Vibrational levels v = 0 to 3 of ¹³⁰Te⁷⁸Se

The ³Σ⁻ state of ¹³⁰Te⁷⁸Se, not rotating and with electron spin ignored, is modelled in cm⁻¹ on the whole line by

H = −0.6784 d²/dx² + V, V = 36810y² + 500y³ + 2000y⁴ − 700y⁵, y = 1 − e⁻ˣ < 1.

Here x = 1.4(r − 2.379) for a bond length r in Å, and the reduced mass 48.705 u gives the kinetic coefficient K = 0.6784. V was fitted to B3LYP/def2-TZVPP energies from 2.17 to 2.68 Å (rms error 0.9 cm⁻¹ about its unrounded minimum) and made to keep a single well outside that range; the rounded numbers define H.

Enclose the eigenvalues E₀ < … < E₃. Could a single Morse curve have these 4 levels? All claims are about this model, not about experiment.

Bounds, including derived ones and any figure marked "at least", are rounded outwards (lower ones down, upper ones up). Unless stated otherwise, widths and differences come from the printed numbers.

A lower bound on E₃ from a trial function needs one on E₄ first. The Morse curve M = 36900(y + 0.0002)² − 2 lies under V, since V − M ≈ 1.999 − 14.76y − 90y² + 500y³ + 2000y⁴ − 700y⁵ is never negative for y ≤ 1 (Sturm's theorem). Its levels, 316.4994(v + ½) − 0.6784(v + ½)² − 2, are lower bounds by the min–max principle: E₀ ≥ 156.0, E₁ ≥ 471.2, E₂ ≥ 785.0, E₃ ≥ 1097.4 and E₄ ≥ 1408.5.

As trial functions take φ_v = exp(−(232.667 − v)x − 233.14e⁻ˣ) L_v^(465.334 − 2v)(466.28e⁻ˣ), with L a Laguerre polynomial. They are the eigenfunctions of a Morse curve close to 36874(y + 0.000116)², and their mean energies ε and variances σ² are rational. Kato's inequalities, ε − σ²/(β − ε) ≤ E_v ≤ ε + σ²/(ε − α) for E_(v−1) ≤ α < ε < β ≤ E_(v+1), pass each level's best bound so far to its neighbour. Going down, the first step is 1098.710977 − 0.44450/(1408.5 − 1098.710977) for E₃. Going up from E₀ ≤ 157.88551, the first step is 472.715399 + 0.1635/314.829889 for E₁.

v | ε | σ² | lower | upper
0 | 157.885507 | 0.09298 | 157.88521 | 157.88551
1 | 472.715399 | 0.1635 | 472.71487 | 472.71592
2 | 786.324355 | 0.1838 | 786.32376 | 786.32495
3 | 1098.710977 | 0.44450 | 1098.70954 | 1098.71240

Lehmann's method uses all functions at once: if (H − λ)(H − 1408.5) is negative on a j-dimensional space, at least j levels lie between λ and 1408.5, and as at most 4 lie below that, E_(4−j) > λ. Take exp(−(229.667 + k)x − 233.14e⁻ˣ) for k = 0, …, N − 1, which span φ₀ to φ₃ at N = 4. With Ritz values from above, the widths, in parts per million of the fundamental (314.8 cm⁻¹), are as follows. The first row is the table above, and the others are taken before rounding. Only the first row's time includes optimizing the exponents.

functions | E₀ | E₁ | E₂ | E₃ | time
one each | 0.95 | 3.3 | 3.8 | 9.1 | 500 ms
N = 4 | <0.001 | 0.22 | 0.75 | 4.3 | 6 ms
N = 8 | <0.001 | <0.001 | <0.001 | 0.0084 | 8 ms
N = 12 | <0.001 | <0.001 | <0.001 | <0.001 | 10 ms

For v = 1, ε is provably below E_v (by 4.1×10⁻⁵), so the mean alone would have been a false upper bound. The best of these enclosures for ¹³⁰Te⁷⁸Se, rounded outwards, are:

v | E_v | E_v − 2E_(v−1) + E_(v−2)
0 | [157.88526, 157.88527] | –
1 | [472.71544, 472.71545] | –
2 | [786.32429, 786.32430] | [−1.22135, −1.22131]
3 | [1098.71028, 1098.71029] | [−1.22288, −1.22284]

A Morse spectrum has equal second differences, so these levels are not one. Extrapolating it from the lowest three gives 3E₂ − 3E₁ + E₀ for v = 3. That lies in [1098.71178, 1098.71185], and is too high by at least 0.0014 cm⁻¹.

Gaps and ratios use the printed bounds unless stated. Intermediate decimals and uncertified values are each rounded from full precision.